Quantum bond vibrations in an acyclic C₁₂H₁₄ skeleton

In a Su–Schrieffer–Heeger model without Coulomb terms, 12 π electrons in all, each of spin ½, move on 12 carbon atoms, bonded along 1–2–3–4–5–6–7–8–9–10, 8–11–12. The one-electron matrix h has −t on each of the 11 bonds, and each t is the coordinate of its own untruncated oscillator, with the potential (t − 1)²/κ and the quantum ω. In units of an unstrained bond's hopping, κ = 0.4 and ω = 0.05. Enclose the ground energy E, counted from the free oscillators' zero-point energy.

Bounds are rounded outwards (lower ones down, upper ones up), and both terms of a bond's energy are rounded so as to lower it. The tables' gaps come from the printed numbers.

At t = 1, det(x + h) = (x − 1)(x + 1)(x¹⁰ − 10x⁸ + 34x⁶ − 45x⁴ + 19x² − 1). The occupied Hückel levels are −2.055, −1.791, −1.363, −1.000, −0.807, −0.247, which before rounding give −14.525. A Lewis structure that doubles 1–2, 3–4, 5–6, 7–8, 9–10, 11–12, at t = 1.4, gives E ≤ −6·2.4 = −14.4.

At any geometry the electrons' energy is at least −tr|X|, with X = h − μ, and tr|X| ≤ tr(A + XA⁻¹X)/2 for every matrix A > 0. That is quadratic in the t's, so H lies above a set of softened harmonic oscillators. For μ = 0 and a diagonal A, each atom adds −A/2. A bond gains −ct², with c the mean of 1/A on its two atoms, and its ground energy is −c/(1 − κc) + (ω/2)(√(1 − κc) − 1).
A = 1.8, as in McClelland's bound, gives E ≥ −12·0.9 − 11(0.7143 + 0.003) = −18.6903. Better, take A = 1.4 on the three atoms with one bond, 1.8 on the eight atoms with two bonds and 2.2 on the one atom with three bonds:
three bonds of type 1–2: c = 40/63, 1 − κc = 47/63, energy −0.8511 − 0.0035
five bonds of type 2–2: c = 5/9, 1 − κc = 7/9, energy −0.7143 − 0.003
three bonds of type 2–3: c = 50/99, 1 − κc = 79/99, energy −0.633 − 0.0027
So E ≥ −(3·1.4 + 8·1.8 + 1·2.2)/2 − 3·0.8546 − 5·0.7173 − 3·0.6357 = −18.4574.

From above, relaxing the bonds to t = 1 + κp, with p the bond order, moves the levels to −2.54, −2.24, −1.73, −1.36, −1.06, −0.39, at an elastic cost of 2.080. From the unrounded levels, that determinant gives E ≤ −16.579, and mixing in states with one phonon and one electron–hole pair gives E ≤ −16.590 (30 ms). The unrounded levels' HOMO–LUMO gap goes from 0.494 to 0.779. The tables give upper minus lower bound relative to the upper bound's gain over Hückel, here 2.065. The choice A = |X|, with μ at the Fermi level, makes the inequality exact at one geometry. At the relaxed one its diagonal is 1.20, 1.73, 1.56, 1.64, 1.59, 1.62, 1.57, 1.87, 1.70, 1.23, 1.70, 1.23. The first two rows are worked above, and each later bound is a separate certificate with a full matrix A.
A | E ≥ | gap
a number | −18.6903 | 102%
by number of bonds | −18.4574 | 90%
|X| with every t ≈ 1.26 | −16.759 | 8.2%
|X| at the relaxed geometry | −16.637 | 2.3%
optimized (10 ms) | −16.637 | 2.3%

At the relaxed geometry the comparison potential touches the true one and is convex, so for classical nuclei that geometry is the global minimum (to 10⁻⁶ in energy). The optimized A leaves frequencies of 0.68, 0.70, 0.73, 0.74, 0.75, 0.79, 0.85, 0.87, 0.87, 0.89, 0.89 times ω. Against the determinant it loses 0.058, 0.87% of that in the potential's minimum and 99.13% in zero-point energy, while the phonon admixture gains 0.011. Uncertified:
bonds | Hückel p | relaxed t | mean t in the lower bound
1–2 | 0.85 | 1.36 | 1.35
2–3 | 0.50 | 1.18 | 1.18
3–4 | 0.74 | 1.31 | 1.31
4–5 | 0.55 | 1.20 | 1.20
5–6 | 0.71 | 1.30 | 1.30
6–7 | 0.58 | 1.21 | 1.21
7–8 | 0.67 | 1.29 | 1.28
8–9, 8–11 | 0.45 | 1.16 | 1.16
9–10, 11–12 | 0.88 | 1.36 | 1.36

one change | range of relaxed t | E ≥, relaxed A | E ≥, optimized A | E ≤ | gap
ω = 0.03 | as above | −16.614 | −16.614 | −16.586 | 1.4%
ω = 0.3 | as above | −16.923 | −16.907 | −16.637 | 13%
ω = 0.5 | as above | −17.152 | −17.111 | −16.668 | 21%
ω = 1 | as above | −17.724 | −17.585 | −16.729 | 39%
κ = 0.1 | 1.04 to 1.09 | −15.051 | −15.051 | −15.037 | 2.7%
κ = 0.2 | 1.09 to 1.18 | −15.578 | −15.578 | −15.552 | 2.5%
κ = 0.3 | 1.12 to 1.27 | −16.107 | −16.106 | −16.069 | 2.4%
κ = 1.2 | 1.38 to 2.13 | −20.967 | −20.966 | −20.869 | 1.5%
κ = 1.5 | 1.44 to 2.43 | −22.632 | −22.631 | −22.524 | 1.3%